Ground state of 25 particles with the inverse-cube repulsion 1/r³ in a 2D harmonic trap

25 identical classical particles move in 2 dimensions, each with the energy U = ρ²/2 at distance ρ from the centre. Each of the 300 pairs adds v = 1/r³, with r the straight-line distance. Enclose the lowest energy E₀ over all configurations.

Bounds are rounded outwards (lower ones down, upper ones up). Gaps come from the printed bounds.

The tangent in r² at r = 2.38 gives v ≥ 0.18544 − 0.019643r² (rounded outwards). As Σ_pairs r² ≤ 25 Σρ², each particle is left with U − 0.491075ρ² ≥ 0, and E₀ ≥ 55.6. A regular 25-gon at ρ = 2.97 has the distances 0.744, 1.477, 2.187, 2.862, 3.491, 4.066, 4.577, 5.015, 5.375, 5.649, 5.835, 5.928. Unrounded, they give v = 2.423, 0.3102, 0.09564, 0.04267, 0.02350, 0.01487, 0.01043, 0.007927, 0.006441, 0.005547, 0.005034, 0.004800, with U = 4.41045, so E₀ ≤ 184.1.

The best of 600 numerical descents (one mirror line), with its particles grouped by ρ, and with distances and energies from the unrounded positions:
particles | ρ | azimuths φ (°) | nearest r | ΣU | Σv within
3 | 0.64 to 0.65 | 65 184 305 | 1.11 to 1.12 | 0.621 | 2.168
3 | 1.4 to 1.41 | 5 125 245 | 1.11 to 1.14 | 2.966 | 0.208
6 | 1.73 to 1.74 | 44 84 166 205 285 325 | 1.11 to 1.14 | 9.058 | 2.380
13 | 2.6 to 2.92 | 0 27 57 84 111 139 166 193 223 250 276 305 334 | 1.18 to 1.28 | 49.955 | 6.836
Pairs between rows add 3.659 (1 with 2), 5.224 (1 with 3), 2.086 (1 with 4), 5.164 (2 with 3), 4.051 (2 with 4), 9.958 (3 with 4). The total, verified and rounded up, gives E₀ ≤ 104.34.

Let K(x, x′) = Σ_m K_m(ρ, ρ′) cos m(φ − φ′). If each K_m is a positive semidefinite form in a few functions of ρ, then Σ_ij K, with i = j included, is a sum of squares. Subtracting it and sharing the one-body terms among the pairs gives E₀ ≥ 300 min [v − 2K(x, x′) + W(x) + W(x′)] with W = [U − K(x, x)]/24. With functions adapted to the trial configuration above, a semidefinite program picks K at sampled positions, and the minimum is then bounded rigorously on small cells, and far out by the growth of U. Its dual, the relaxed optimum, is a pair distribution that no configuration need have. The table gives its (uncertified) particle count and mean ρ in zones cut midway between the rows above. Gaps are relative to 25a|v′(a)| = 45.6, with a = 1.18 the median nearest distance.
functions for m = 0, 1, … | relaxed optimum | lower bound | gap | seconds
4 2 1 1 1 | 0.37 at 0.66, 19.11 at 1.44, 0.92 at 1.97, 4.6 at 2.88 | 73.8 | 67% | 4.4
5 3 2 2 2 1 1 1 | 2.61 at 0.84, 6.47 at 1.11, 4.38 at 2, 11.54 at 2.53 | 90.0 | 31% | 5.2
6 5 4 4 3 3 2 2 1 1 1 | 2.03 at 0.42, 7.1 at 1.37, 1.91 at 1.77, 13.96 at 2.65 | 101.63 | 5.9% | 7.2
8 7 6 6 5 5 4 4 3 3 2 2 2 1 1 1 1 | 3.63 at 0.71, 1.25 at 1.48, 7.46 at 1.72, 12.66 at 2.78 | 103.82 | 1.1% | 12
11 9 8 8 8 7 7 6 6 5 5 4 4 4 3 3 2 2 2 2 1 1 1 | 3.21 at 0.67, 2.42 at 1.42, 6.5 at 1.74, 12.87 at 2.77 | 104.02 | 0.70% | 28

A harmonic costs nothing on a thin ring where its own sum vanishes. On the trial's largest row, the unrounded angles give Σ_ij cos m(φ − φ′) = 0.001, 0.01, 0.05, 0.11, 0.004, 0.01, 0.01, 0.004, 0.56, 0.46, 0.21, 0.17, 163.73, 0.24 for m = 1 to 14. Of the best kernel's gap of 0.32 (with shares from unrounded values), 15% is the trial's Σ_ij K, led by m = 9 (3%). Passing from sampled positions to whole cells loses 53%, and the rest is pairs above the minimum.

The number n of particles with ρ < 2.1875 is 12 in the trial and 12.13 in the best kernel's relaxed optimum. Once n is fixed, pairs with two, one or no particles there can have separate minima. For n = 12 a new kernel gives 66 × 0.34635 + 156 × 0.34687 + 78 × 0.34761 ≥ 104.08. One more kernel is made for n = 0 to 11 together and one for n = 13 to 25 together (124 s in all), and each n takes the best bound from any kernel, the earlier ones included:
n | E, at least
0 to 9 | 104.36
10 | 104.25
11 | 104.15
12 | 104.08
13 | 104.12
14 | 104.18
15 | 104.24
16 | 104.30
17 to 25 | 104.36
Bounds above 104.34 rule out all but n = 10 to 16 for a ground state. In all, 104.08 ≤ E₀ ≤ 104.34, a gap of 0.57% against the tangent's 107%.